Anharmonic zero-point energy of H₂S⁺

In dimensionless normal coordinates q ∈ ℝ³, without rotational and Coriolis terms, model H₂S⁺ by H = Σωᵢ(pᵢ² + qᵢ²)/2 + V₃ + V₄ + 0.2Σqᵢ⁶, with pᵢ = −i∂ᵢ. In cm⁻¹, ω₁ = 2562 (S–H stretch), ω₂ = 2562 (S–H stretch) and ω₃ = 1187 (bend), and

V₃ = −188q₁³ − 563q₁q₂² + 63q₁q₃²,
V₄ = 18q₁⁴ + 110q₁²q₂² − 36q₁²q₃² + 19q₂⁴ − 47q₂²q₃² − 1.6q₃⁴.

These are the leading terms, rounded, of a fit to B3LYP/def2-TZVPP gradients, and the sextic wall is added by hand. Bound the lowest eigenvalue E. All claims are about this model, not about experiment.

Bounds, including any figure marked "at least", are rounded outwards (lower ones down, upper ones up), and the threshold for t is rounded up. Widths and percentages come from the printed numbers.

The wall is needed. Without it, the potential along q = t(0, 0, 1) is 593.5t² − 1.6t⁴, negative beyond t = 19.3, so a wave packet moved out there has arbitrarily low energy.

The harmonic ground state has energy 3155.5, plus ¾(18 + 19 − 1.6) + ¼(110 − 36 − 47) = 33.3 from V₄ and 1.125 from the wall. So E ≤ 3189.925. At second order, V₃'s mean slopes lower this by 532²/5124 = 55.23, and its three-quantum states by 13.96 (10.31 from q₁q₂²). The result, 3120.74, is no bound.

For polynomials Wᵢ(q), ‖(∂ᵢ + Wᵢ)ψ‖² ≥ 0 says that pᵢ² ≥ ∂ᵢWᵢ − Wᵢ². So E ≥ L if the potential plus Σωᵢ(∂ᵢWᵢ − Wᵢ²)/2 − L is a sum of squares. A semidefinite program finds W and Gram matrices of sizes 8, 5, 5 and 2, which are then made exact and checked. The slack is the distance from L to the best upper bound, 3124.74, relative to the 65.2 by which the harmonic state lies above that.

terms in Wᵢ | coefficients | L | slack | time
linear | 4 | 1794.3 | 2040% | 100 ms
linear, and qᵢ², qᵢ³ | 8 | 2758.7 | 561% | 80 ms
any quadratic (without qᵢ³) | 9 | 2701.8 | 649% | 100 ms
cubic in qᵢ and one other mode | 18 | 3109.0 | 24% | 100 ms
any cubic | 18 | 3109.0 | 24% | 100 ms

Ritz's method gives E ≤ 3136.83 with up to 2 quanta (10 states), 3124.84 with up to 4 quanta (35 states), 3124.75 with up to 6 quanta (84 states) and 3124.74 with up to 14 quanta (680 states).

The last certificate's largest terms are

W₁ ≈ 0.997q₁ − 0.137 − 0.071q₁² − 0.07q₂² + 0.011q₃²
W₂ ≈ 0.997q₂ − 0.141q₁q₂ − 0.011q₂q₃² + 0.005q₁²q₂ + 0.004q₂³
W₃ ≈ 0.982q₃ + 0.027q₁q₃ − 0.016q₂²q₃ − 0.014q₁²q₃ − 0.001q₃³

To first order, −563q₁q₂² calls for 2·(−563)/7686 = −0.15 as the coefficient of q₁q₂ in W₂; the optimum has −0.14. The dual program is a relaxation: it minimizes the energy over moments of q that obey just these inequalities. The next table gives the fall in L when one Wᵢ alone is kept linear, and uncertified moments for linear W / cubic W / the best Ritz state.

mode | loss | ⟨q⟩ | ⟨q²⟩ | ⟨q⁴⟩
1 (2562) | 200 | 0.055 / 0.208 / 0.202 | 0.623 / 0.562 / 0.553 | 10.63 / 0.73 / 0.94
2 (2562) | 390 | 0 | 1.076 / 0.519 / 0.513 | 32.58 / 0.59 / 0.79
3 (1187) | 93 | 0 | 1.713 / 0.516 / 0.515 | 82.61 / 0.81 / 0.80

Of the first row's slack, the second row (one-mode terms) removes 72%, and the fourth (those and pairs of modes) 98.8%. For this model of H₂S⁺, 3109.0 ≤ E ≤ 3124.74, a width of 0.50% of E. The harmonic value 3155.5 is too high by at least 30, and the second-order one is not excluded. With the wall raised from 0.2, the same methods give [3115, 3128] (width 13) at 0.6 and [3126, 3137] (width 11) at 2.

Gaps and ratios use the printed bounds unless stated. Intermediate decimals and uncertified values are each rounded from full precision, but the second-order result uses the printed terms. The final lower bound is the row 'any cubic', and needs its whole certificate, not just the terms printed.